The first gap of a non-separable two-dimensional optical lattice, without searching the zone

An atom in the infinite continuum has H = −(∂x² + 1.5∂y²) + V, of period 2π in each coordinate, with

V = −1.5 C₁ − 2 C₂ + 0.5 C₃ + 0.8 C₄
C₁ = cos x
C₂ = cos y
C₃ = cos 2x
C₄ = cos x cos y

All quantities are dimensionless, and Eₙ(k) is the nth Bloch level. Bound Δ = min E₂(k) − max E₁(k).

Bounds are rounded outwards (lower ones down, upper ones up). Percentages and bounds on Δ come from the printed numbers.

First compare with separable potentials. For factors in [−1, 1], a product falls short of 1 by at most the sum of their shortfalls, and is at most the mean of their squares. Both bounds are exact at the origin:

−1 + cos x + cos y ≤ C₄ ≤ 1/2 + (1/4) cos 2x + (1/4) cos 2y
V ≥ V₋ = −0.8 − 0.7 cos x + 0.5 cos 2x − 1.2 cos y
V ≤ V₊ = 0.4 − 1.5 cos x + 0.7 cos 2x − 2 cos y + 0.2 cos 2y

Their bands are sums of one-dimensional bands, whose edges are periodic or antiperiodic levels. Leaving out the constants:

axis | V₋: band 1 starts above | V₋: band 2 starts above | V₊: band 1 ends below
x | −0.186 | 0.401 | −0.566
y | −0.393 | 0.831 | −0.819

So E₁ ≤ 0.4 − 0.566 − 0.819 = −0.985 and, exciting along x, E₂ ≥ −0.8 + 0.401 − 0.393 = −0.792. That proves Δ ≥ 0.193.

Next put walls at x, y = ±π. Every Bloch state is allowed by free (Neumann) walls, and every state within hard (Dirichlet) walls obeys any Bloch condition. So at all k, E₂ is at least the second free level N₂, and E₁ at most the first hard level D₁. The box's states separate by parity. Term by term V ≥ −(1.5×1 + 2×1 + 0.5×1 + 0.8×1) = −4.8, and subdividing the cell proves V ≥ v = −2.63.

The factor cosⁿ(x/2) vanishes on the walls, and has ⟨−∂x²⟩ = n²/(8n − 4) and ⟨cos hx⟩ = n!²/[(n − h)!(n + h)!]. The product with n = 1 and 2 has kinetic energy 1/4 + 1/2, and ⟨C₁⟩ = 1/2, ⟨C₂⟩ = 2/3, ⟨C₃⟩ = 0 and ⟨C₄⟩ = 1/3. So D₁ ≤ −1.066, which with the bound from V₋ gives Δ ≥ 0.274.

N₂ is the least of the second all-even free level and the other parities' lowest ones. To see how one is bounded, take the lowest that is odd only in x.

function | kinetic energy t | mean square
f₁ = sin(x/2) | 0.25 | 1/2
f₂ = sin(x/2) cos y | 1.75 | 1/4
f₃ = sin(3x/2) | 2.25 | 1/2
f₄ = sin(3x/2) cos y | 3.75 | 1/4
f₅ = sin(5x/2) | 6.25 | 1/2
f₆ = sin(x/2) cos 2y | 6.25 | 1/4
f₇ = sin(5x/2) cos y | 7.75 | 1/4
f₈ = sin(3x/2) cos 2y | 8.25 | 1/4

C₁f₁ = −(1/2) f₁ + (1/2) f₃
C₂f₁ = f₂
C₃f₁ = −(1/2) f₃ + (1/2) f₅
C₄f₁ = −(1/2) f₂ + (1/2) f₄
Vf₁ = 0.75 f₁ − 2.4 f₂ − f₃ + 0.4 f₄ + 0.25 f₅
C₁f₂ = −(1/2) f₂ + (1/2) f₄
C₂f₂ = (1/2) f₁ + (1/2) f₆
C₃f₂ = −(1/2) f₄ + (1/2) f₇
C₄f₂ = −(1/4) f₁ + (1/4) f₃ − (1/4) f₆ + (1/4) f₈
Vf₂ = −1.2 f₁ + 0.75 f₂ + 0.2 f₃ − f₄ − 1.2 f₆ + 0.25 f₇ + 0.2 f₈

Orthogonal to f₁ and f₂, H ≥ t + v ≥ 2.25 − 2.63 = −0.38. So E = −1.05 is a lower bound if the Schur complement of H − E on f₁ and f₂ is nonnegative. Each other function lowers that by at most the product of its couplings over t + v − E, which leaves 1/2 × [[a, b], [b, c]], with
a = 2.05 − 1/0.67 − 0.08/2.17 − 0.0625/4.67 ≥ 0.507
c = 1.775 − 0.04/0.67 − 0.5/2.17 − 0.72/4.67 − 0.03125/6.17 − 0.02/6.67 ≥ 1.322
|b| = |−1.2 + 0.2/0.67 + 0.2/2.17| ≤ 0.81
As a > 0 and ac ≥ b², this level is at least −1.05. That is no better than the −0.792 from V₋.

In large bases of sines and cosines, Ritz's method and a Schur complement, with V ≥ −2.63 on the omitted functions, give:

walls | first function | its energy | lowest level | second level
free | 1 | 0 | [−1.210, −1.209] | [0.492, 0.493]
free | sin(y/2) | 1.375 | [0.275, 0.276] | –
free | sin(x/2) | 1 | [−0.46217, −0.46216] | –
free | sin(x/2) sin(y/2) | 2.575 | [1.369, 1.370] | –
hard | cos(x/2) cos(y/2) | −0.925 | [−1.11948, −1.11947] | –

So N₂ ≥ −0.46217, from the sin(x/2) level, D₁ ≤ −1.11947, and Δ ≥ 0.65730. Conversely, E₂ ≤ −0.46216 at k = (1/2, 0) and E₁ ≥ −1.11948 at (1/2, 1/2), so Δ ≤ 0.65732. Reflected in the walls, a box's states are Bloch states, and here the walls lose nothing within the precision. Smaller bases, with at least one function for each level, fall short of that upper bound on Δ as follows.

kinetic energy up to | free functions | N₂ ≥ | D₁ ≤ | Δ ≥ | relative shortfall | time
1 | 5 | −2.07 | −0.92 | −1.15 | 275% | 10 ms
2.5 | 10 | −0.75 | −0.92 | 0.17 | 74% | 23 ms
5 | 17 | −0.498 | −1.110 | 0.612 | 6.9% | 11 ms
10 | 33 | −0.46249 | −1.11926 | 0.65677 | 0.084% | 11 ms
20 | 60 | −0.46217 | −1.11946 | 0.65729 | 0.0046% | 11 ms

Moving one pair of walls to 0 and 2π gives N₂ ≥ −1.166 and D₁ ≤ −0.437 for x; N₂ ≥ −1.167 and D₁ ≤ 0.292 for y. Each of these fails to separate the bands.